Ground-state bootstrap of a double well coupled to two harmonic modes

On the whole of ℝ³, with ħ = 1, H = ½(p_x² + p_y² + p_z²) + V and
  V = (x² − 2)² + x + (y − x/2)² + 0.5z² + x²z².
Bound the ground energy E₀ on both sides.

Bounds, including derived ones, are rounded outwards (lower ones down, upper ones up). Widths and growth factors come from the printed numbers, and keep two significant digits.

Expanded, V = x⁴ + x²z² − 3.75x² − xy + y² + 0.5z² + x + 4. The ground state is invariant under z → −z. The partial derivatives of V are
  V_x = 4x³ + 2xz² − 7.5x − y + 1
  V_y = −x + 2y
  V_z = 2x²z + z
Stationarity, ⟨[H, O]⟩ = 0, gives
  O = xp_x: ⟨p_x²⟩ = 4⟨x⁴⟩ + 2⟨x²z²⟩ − 7.5⟨x²⟩ − ⟨xy⟩ + ⟨x⟩
  O = yp_y: ⟨p_y²⟩ = −⟨xy⟩ + 2⟨y²⟩
  O = zp_z: ⟨p_z²⟩ = 2⟨x²z²⟩ + ⟨z²⟩
  O = p_x: 4⟨x³⟩ + 2⟨xz²⟩ − 7.5⟨x⟩ − ⟨y⟩ + 1 = 0
  O = p_y: −⟨x⟩ + 2⟨y⟩ = 0
So E₀ = ⟨ε⟩, with ε = 3x⁴ + 3x²z² − 7.5x² − 2xy + 2y² + z² + 1.5x + 4.

Every state has ⟨O†O⟩ ≥ 0, and the ground state also has ⟨O†[H, O]⟩ ≥ 0, as O cannot lower its energy. For O = ∂_x + W, with a polynomial W, these are ⟨P⟩ ≥ 0 and ⟨N⟩ ≥ 0, where
  P = xV_x + W² − W_x, N = ½V_xx − 2WV_x + 0.5|∇W|², and likewise in the other variables.

From below:
  O = ∂_x + 1.8 + 0.4x − 0.5y − 0.9x²: P₁ = 4.81x⁴ + 2x²z² − 0.72x³ + 0.9x²y − 10.58x² − 1.4xy + 0.25y² + 4.24x − 1.8y + 2.84
  O = ∂_y + 0.8 − 0.6x + 1.2y − 0.4x²: P₂ = 0.16x⁴ + 0.48x³ − 0.96x²y − 0.28x² − 2.44xy + 3.44y² − 0.96x + 1.92y − 0.56
  O = ∂_z + 0.9z − 0.1xz: P₃ = 2.01x²z² − 0.18xz² + 1.81z² + 0.1x − 0.9
  ε − 0.5P₁ − 0.5P₂ − 0.5P₃ = 0.515x⁴ + 0.995x²z² + 0.12x³ + 0.03x²y + 0.09xz² − 2.07x² − 0.08xy + 0.155y² + 0.095z² − 0.19x − 0.06y + 3.31
This equals 1.08 + Σ vᵀGv, where the positive pivots of G's Gaussian elimination show that it is a sum of squares:
  v = (y, x², x, 1), G = [0.155, 0.015, −0.04, −0.03; 0.015, 0.515, 0.06, −1.05; −0.04, 0.06, 0.03, −0.095; −0.03, −1.05, −0.095, 2.23], pivots ≈ 0.16, 0.51, 0.012, 0.025
  v = (xz, z), G = [0.995, 0.045; 0.045, 0.095], pivots ≈ 1.0, 0.093
Hence E₀ ≥ 1.08.

Give weight 1 to x and z and weight 2 to y and each momentum. Both conditions, for all O up to a total weight, and stationarity, for products of two such O, form a semidefinite program in the moments. Its least and greatest ⟨H⟩ bound E₀, and its duals are checked exactly. The width between the bounds is relative to the zero-point energy, E₀ − min V ≈ 3.81.

constraints | free moments | lower | upper | width | seconds
⟨V⟩ with position moments only | 13 | −1.4442 | none | — | 0.05
weight 2, without ⟨O†[H, O]⟩ ≥ 0 | 11 | 1.31 | none | — | 0.09
weight 2 (10 operators) | 14 | 1.31 | 5.02 | 0.97 | 0.1
weight 3 (22 operators) | 39 | 2.335 | 4.71 | 0.62 | 0.3
weight 4 (49 operators) | 78 | 2.365063 | 2.381 | 0.0042 | 3
weight 5 (91 operators) | 163 | 2.36507624 | 2.3650812 | 1.3×10⁻⁶ | 34
weight 6 (168 operators) | 268 | 2.36507668 | 2.36507669 | 2.6×10⁻⁹ | 320

Trial states give E₀ ≤ 2.389 (Hartree product) and E₀ ≤ 2.36507672 (34 oscillator states a variable). The bootstrap's upper bound passes the first at weight 4.

With constraints left out at weight 4, each bound's distance from the opposite end of the best interval, [2.36507668, 2.36507669], grows by the factor in brackets:

restriction | lower | upper
momenta appear in no product | 2.310 (×4000) | 4.94 (×160)
no O above weight 2 mixes variables | 2.352 (×960) | 4.67 (×140)
no O above weight 2 mixes three variables | 2.365063 (×1.0) | 2.383 (×1.1)
⟨O†O⟩ only without momenta | 2.20 (×12000) | 4.64 (×140)
⟨O†O⟩ only to weight 3 | 2.365008 (×5.0) | 4.46 (×130)

The same constraints bound other means. The further columns are uncertified.

mean of | certified at weight 4 | a loose optimum at weight 2, without ⟨O†[H, O]⟩ ≥ 0 | Hartree product state
x | [−1.286, −1.270] | −0.059 | −1.29
y | [−0.6428, −0.6350] | −0.029 | −0.64
x² | [1.7947, 1.7999] | 2.01 | 1.81
y² | [0.7725, 0.7741] | 0.76 | 0.77
z² | [0.24071, 0.24122] | 0.50 | 0.23
xy | [0.8457, 0.8486] | 0.86 | 0.83
y²z² | [0.18282, 0.18296] | not fixed | 0.18
x²z² | [0.40546, 0.40643] | 0.0017 | 0.42
x⁴ | [4.145, 4.161] | 4.05 | 4.17

The covariance of x and y is in [0.019, 0.043], so they are correlated. O = z + 0.26xz + 0.04yz + 0.04x²z + 0.02z³ has zero mean, ⟨O[H, O]⟩ ≤ 0.2746 and ⟨O²⟩ ≥ 0.1314, so E₁ − E₀ ≤ 2.090 (diagonalization gives 1.374). The harmonic approximation min V + ½Σω, with min V ≈ −1.444 and ω ≈ 1.39, 2.31, 4.31, gives 2.561, which is provably too high.